Magnetization steps of spins 1/2 on a 15-site fragment of the triangular lattice

All 15 sites have spin s = 1/2. H = Σ J Sᵢ·Sⱼ over 21 bonds:
J = 1 on the path 1–2–…–5, the path 8–9–…–13, 1–3, 3–5, 4–6, 5–7, 6–9, 6–10, 7–11, 7–12, 8–14, 9–14, 12–15, 13–15
Bound the lowest energy E(S) of each total spin. With M the total Sᶻ, which M are provably the ground state's in H − hM?

Bounds on E(S) are rounded outwards (lower ones down, upper ones up), and the largest ε is rounded up. Gaps, steps and percentages come from the printed numbers.

The polarized state has E(15/2) = 21×0.25 = 5.25. A magnon Σ uᵢS⁻ᵢ lowers this by ε if εuᵢ = Σⱼ J sⱼ(uᵢ − uⱼ). Here Σⱼ J sⱼ is 1 on {1,2,8,13,14,15}, 2 on {3,9,12} and 1.5 on {4,5,6,7,10,11}, which leads to ε(ε − 1/2)(ε − 3/2)³(ε − 5/2)²(ε² − 2ε + 1/4)²(ε² − (7/2)ε + 9/4)² = 0. The largest ε is the top root of ε² − (7/2)ε + 9/4, just under 2.6514 (2-fold). Magnons are bosons whose hard cores and SᶻSᶻ repulsion (J > 0) only raise the energy, so E(15/2 − k) ≥ 5.25 − 2.6514k, and ε is the saturation field.

For S = 9/2, split H − (9/4)M into solvable pieces and their symmetry images, whose minima add up to a lower bound. S(A) sums the spins on the sites A, and a ⊗ b → c gives the sizes of two spins and of their sum. M′ is a piece's own M:
  (1/2) S₁·S₂ − (1/2)M′ is least at 1/2 ⊗ 1/2 → 0: (1/2)×(−3/4) − (1/2)×0 = −3/8; likewise S₈·S₁₄ and S₁₃·S₁₅
  (1/4) S₄·S₅ − (1/4)M′ is least at 1/2 ⊗ 1/2 → 0: (1/4)×(−3/4) − (1/4)×0 = −3/16; likewise S₆·S₁₀ and S₇·S₁₁
  S₄·S₆ − M′ is least at 1/2 ⊗ 1/2 → 0: −3/4 − 1×0 = −3/4; likewise S₅·S₇ and S₁₀·S₁₁
  (1/4) S₃·S(1,2,4) − (1/2)M′ is least at 1/2 ⊗ 3/2 → 1: (1/4)×(−5/4) − (1/2)×1 = −13/16 [6 images]
  (1/4) S(1,2,3)² − (3/4)M′ is least at spin 1/2: (1/4)×(3/4) − (3/4)×(1/2) = −3/16; likewise S(8,9,14)² and S(12,13,15)²
  (3/8) S(3,4,5)² − (1/2)M′ is least at spin 1/2: (3/8)×(3/4) − (1/2)×(1/2) = 1/32; likewise S(6,9,10)² and S(7,11,12)²
Bonds in several pieces get their full J: 2×1/2 = 1 on 1–2; 1/2 + 2×1/4 = 1 on 1–3; 3/4 + 1/4 = 1 on 3–4, 4–5 (and bonds equivalent by symmetry). The pieces' fields total 3/4 + 3×1/2 = 9/4 on 1, 2, 3, 8, 9, 12, 13, 14, 15; 1 + 2×1/2 + 1/4 = 9/4 on 4, 5, 6, 7, 10, 11. Subtract the squares' s(s+1) terms, 135/32. The sum is −3×3/8 − 3×3/16 − 3×3/4 − 6×13/16 − 3×3/16 + 3×1/32 − 135/32 = −27/2, so at M = S, E(S) ≥ −27/2 + (9/4)S.

A moment bound minimizes ⟨H⟩ requiring only ⟨O†O⟩ ≥ 0 for spin polynomials O of a given degree (at degree 3, scalars and vectors on connected sites), and that S² acts as S(S+1) in the moments used. From degree 2 it also uses two facts about a sector's lowest state: ⟨[H, Sᵢ·Sⱼ×Sₖ]⟩ = 0, and ⟨[O, [H, O]]⟩ ≥ 0 for O = Σ c Sᵢ·Sⱼ. At S = 9/2 the sizes are 15 (<0.1 s), 342 (0.5 s) and 654 (0.9 s) moments. Certified bounds on E(S), with the pieces retuned for each S:
S | multiplets | magnons ≥ | pieces ≥ | degree 1 ≥ | degree 2 ≥ | degree 3 ≥ | trial ≤
13/2 | 14 | 2.598 | 2.375 | −4.228 | 2.508 | 2.594 | 2.599
11/2 | 90 | −0.053 | −0.500 | −5.874 | −0.140 | −0.027 | 0.009
9/2 | 350 | −2.705 | −3.375 | −6.938 | −2.530 | −2.492 | −2.483
7/2 | 910 | −5.356 | −4.750 | −7.688 | −4.011 | −3.819 | −3.766
5/2 | 1638 | −8.007 | −5.750 | −8.271 | −5.052 | −4.891 | −4.831
3/2 | 2002 | −10.659 | −6.750 | −8.688 | −5.654 | −5.538 | −5.472
1/2 | 1430 | −13.310 | −6.750 | −8.938 | −5.876 | −5.825 | −5.811

Relative to the spectrum's width, about 5.25 + 5.811 = 11.061, the worst gaps to the trial energies are 68% for magnons (at S = 1/2), 12% for pieces (at S = 3/2), 62% for degree 1 (at S = 13/2), 2.2% for degree 2 (at S = 7/2) and 0.60% for degree 3 (at S = 3/2).

M = S is lowest wherever its trial energy − hS is below the lower bound − hS′ of every other spin S′. That proves these steps below saturation:
  M = 1/2 between h = 0 and −5.538 + 5.811 = 0.273
  M = 3/2 between h = −5.472 + 5.825 = 0.353 and −4.891 + 5.472 = 0.581
  M = 5/2 between h = −4.831 + 5.538 = 0.707 and −3.819 + 4.831 = 1.012
  M = 7/2 between h = −3.766 + 4.891 = 1.125 and −2.492 + 3.766 = 1.274
  M = 9/2 between h = −2.483 + 3.819 = 1.336 and −0.027 + 2.483 = 2.456
  M = 11/2 between h = 0.009 + 2.492 = 2.501 and 2.598 − 0.009 = 2.589
  M = 13/2 between h = 2.599 + 0.027 = 2.626 and 5.25 − 2.599 = 2.651
The widest of these, at 3/5 of the full M, spans 42% of the saturation field.